The one-dimensional soft-Coulomb model of C²⁺

Four electrons on a continuous line repel by w(r) = 1/√(r² + 2.25), in atomic units. A nucleus of charge 6 attracts each with v(x) = −6/√(x² + 2.25). E is the lowest singlet, and E′ the lowest triplet.

Bounds, including those on v and orbital energies, are rounded outwards (lower ones down, upper ones up). Gaps come from the printed numbers.

Cutting the line at ±12 with Neumann conditions can only lower E, and v ≥ −0.497 outside. With one, two, three or four electrons out there, their repulsion dropped and the rest bounded as below, the energy is at least −7.862 − 0.497 = −8.359, −6.296 − 2 × 0.497 = −7.290, −3.435 − 3 × 0.497 = −4.926 or −4 × 0.497 = −1.988. So a lower bound for |x| < 12 holds on the whole line, up to −8.359.

At the nucleus, v(0) = −4. Inside the cuts, orbitals 1 to 6 have energies of at least −3.435, −2.492, −1.856, −1.420, −1.113, −0.892. Dropping w gives E ≥ −2 × 3.435 − 2 × 2.492 = −11.854.

A preliminary trial state gives E ≤ −8.98. Bazley's inequality w ≥ P[P(w + c)⁻¹P]⁻¹P − c holds for any projection P and shift c > 0. If P keeps the orbital products with energy under the cutoff −8.98 + 6c, all others stay at or above −8.98, and a finite matrix gives the bound. Projected singly, the pairs in the orbitals (1,1,2,2), even or odd under exchange, would trade means for harmonic means:
pair | number | ⟨w⟩ | 1/⟨1/(w + 0.1)⟩ − 0.1
(1,1) even | 1 | 0.578 | 0.564
(1,2) odd | 3 | 0.502 − 0.053 ≈ 0.449 | 0.430
(1,2) even | 1 | 0.502 + 0.053 ≈ 0.555 | 0.534
(2,2) even | 1 | 0.474 | 0.433
First order is about −11.854 + 0.578 + 3 × 0.449 + 0.555 + 0.474 ≈ −8.900. The cutoff −8.38 keeps 72 singlets and gives −8.989. The best trial state's main configurations in the first eight orbitals have these uncertified weights.
orbitals | energy | in that matrix's lowest state | in the best trial state
(1,1,2,2) | −2 × 3.435 − 2 × 2.492 = −11.854 | 0.9145 | 0.9127
(1,1,2,4) | −2 × 3.435 − 2.492 − 1.420 = −10.782 | 0.0635 | 0.0645
(1,2,2,3) | −3.435 − 2 × 2.492 − 1.856 = −10.275 | 0.0139 | 0.0144
(1,1,3,3) | −2 × 3.435 − 2 × 1.856 = −10.582 | 0.0070 | 0.0071
(1,1,2,6) | −2 × 3.435 − 2.492 − 0.892 = −10.254 | 0.0004 | 0.0005
(1,1,4,4) | −2 × 3.435 − 2 × 1.420 = −9.710 | 0.0003 | 0.0003
all others | – | 0.0004 | 0.0005

Rayleigh–Ritz with walls at ±12 gives upper bounds, and gaps are relative to w's effect, 2.87.
c | cutoff | Neumann states | lower | upper | gap | time
0.1 | −8.38 | 72 | −8.9883 | −8.9837 | 0.16% | 80 ms
0.3 | −7.18 | 231 | −8.9853 | −8.9840 | 0.045% | 0.14 s
0.7 | −4.78 | 1437 | −8.98431 | −8.98415 | 0.0056% | 1.3 s
So −8.98431 ≤ E ≤ −8.98415. Removing electrons in turn (the least spin is lowest, by Lieb–Mattis) leaves C³⁺ in [−7.86088, −7.86077], costing 1.12327 to 1.12354, then C⁴⁺ in [−6.29513, −6.29512], costing 1.56564 to 1.56576, then C⁵⁺ in [−3.43450, −3.43449], costing 2.86062 to 2.86064.

The same method encloses the other state.
state | bound without w (inside the cuts) | main orbitals and weight | lower | upper | minus E
lowest triplet | −11.218 | (1,1,2,3), 85% | −8.62411 | −8.62369 | [0.36004, 0.36062]

Heavier nuclei give:
nuclear charge | E | E′ − E
7 | [−11.16697, −11.16646] | [0.46631, 0.46734]
8 | [−13.39062, −13.39039] | [0.56506, 0.56590]
10 | [−17.92899, −17.92889] | [0.74548, 0.74592]